A triangle in the magnetic field B = 2

The vertices are (0, 0), (5, 0) and (0, 4). Bound the lowest eigenvalue λ₁ of the continuum (−i∇ − A)², with curl A = B and hard walls.

Bounds, including that on |A|, are rounded outwards (lower ones down, upper ones up). Percentages come from the printed bounds.

The flux is 2×10/2π = 3.18 quanta. Take A = B(−0.2x − 0.6y + 1.1, 0.4x + 0.2y − 0.7).

corner | A/B | squared
(0, 0) | (1.1, −0.7) | 1.7
(5, 0) | (0.1, 1.3) | 1.7
(0, 4) | (−1.3, 0.1) | 1.7

So |A| ≤ 1.31B, and by the triangle inequality no √λₙ moves faster than 1.31 per unit of B. If the bound so carried for level n exceeds Ritz value n − 1, Lehmann–Goerisch restores tight lower bounds below n. Each step thus spends at least one level. At B = 0, where Lehmann–Goerisch starts the chain from Liu's bound on a higher level, 2.4986 ≤ λ₁ ≤ 2.4987. Each row carries one bound to the next field, checks it against the Ritz value below it, and encloses λ₁ there.

at the old B | new B | carried bound | Ritz | λ₁
λ₂₅ ≥ 39.91 | 0.02 | (√39.91 − 0.0262)² ≥ 39.57 | λ₂₄ ≤ 37.86 | 2.498 to 2.499
λ₂₂ ≥ 36.34 | 0.06 | (√36.34 − 0.0524)² ≥ 35.71 | λ₂₁ ≤ 33.82 | 2.499 to 2.500
λ₂₁ ≥ 33.51 | 0.08 | (√33.51 − 0.0262)² ≥ 33.20 | λ₂₀ ≤ 32.66 | 2.499 to 2.500
λ₂₀ ≥ 32.13 | 0.1 | (√32.13 − 0.0262)² ≥ 31.83 | λ₁₉ ≤ 30.91 | 2.499 to 2.500
λ₁₈ ≥ 30.04 | 0.12 | (√30.04 − 0.0262)² ≥ 29.75 | λ₁₇ ≤ 29.14 | 2.500 to 2.501
λ₁₇ ≥ 28.93 | 0.24 | (√28.93 − 0.1572)² ≥ 27.26 | λ₁₆ ≤ 26.75 | 2.505 to 2.506
λ₁₆ ≥ 26.58 | 0.26 | (√26.58 − 0.0262)² ≥ 26.31 | λ₁₅ ≤ 25.89 | 2.507 to 2.508
λ₁₅ ≥ 25.71 | 0.4 | (√25.71 − 0.1834)² ≥ 23.88 | λ₁₄ ≤ 23.62 | 2.518 to 2.519
λ₁₄ ≥ 23.48 | 0.46 | (√23.48 − 0.0786)² ≥ 22.72 | λ₁₃ ≤ 22.48 | 2.525 to 2.526
λ₁₃ ≥ 22.35 | 0.54 | (√22.35 − 0.1048)² ≥ 21.37 | λ₁₂ ≤ 21.11 | 2.535 to 2.536
λ₁₂ ≥ 20.99 | 0.64 | (√20.99 − 0.131)² ≥ 19.80 | λ₁₁ ≤ 19.62 | 2.550 to 2.551
λ₁₁ ≥ 19.51 | 0.76 | (√19.51 − 0.1572)² ≥ 18.14 | λ₁₀ ≤ 17.99 | 2.571 to 2.572
λ₁₀ ≥ 17.92 | 0.86 | (√17.92 − 0.131)² ≥ 16.82 | λ₉ ≤ 16.64 | 2.591 to 2.592
λ₉ ≥ 16.59 | 1.06 | (√16.59 − 0.262)² ≥ 14.52 | λ₈ ≤ 14.45 | 2.639 to 2.640
λ₈ ≥ 14.40 | 1.12 | (√14.40 − 0.0786)² ≥ 13.80 | λ₇ ≤ 13.63 | 2.655 to 2.656
λ₇ ≥ 13.61 | 1.3 | (√13.61 − 0.2358)² ≥ 11.92 | λ₆ ≤ 11.75 | 2.708 to 2.709
λ₆ ≥ 11.73 | 1.5 | (√11.73 − 0.262)² ≥ 10.00 | λ₅ ≤ 9.841 | 2.777 to 2.778
λ₅ ≥ 9.836 | 1.64 | (√9.836 − 0.1834)² ≥ 8.719 | λ₄ ≤ 8.609 | 2.830 to 2.831
λ₄ ≥ 8.605 | 1.9 | (√8.605 − 0.3406)² ≥ 6.722 | λ₃ ≤ 6.577 | 2.941 to 2.942
λ₃ ≥ 6.575 | 2 | (√6.575 − 0.131)² ≥ 5.920 | λ₂ ≤ 4.680 | 2.98782 to 2.98783

After 20 steps with 526 quintic functions (4.2 s), 2.98782 ≤ λ₁ ≤ 2.98783, a width of 0.0020% of the magnetic shift, which is about 2.98783 − 2.4986 = 0.48923. Also 4.679 ≤ λ₂ ≤ 4.680. The Landau bound λ₁ ≥ B reaches 67% of λ₁, and the diamagnetic bound, which is the field-free 2.4986, reaches 84%. Uncertified, the field-free state has the position covariance C ≈ [0.336, −0.082; −0.082, 0.266], so its shift B² det C/tr C ≈ 0.549 in the best linear gauge is 1.12 times the true one.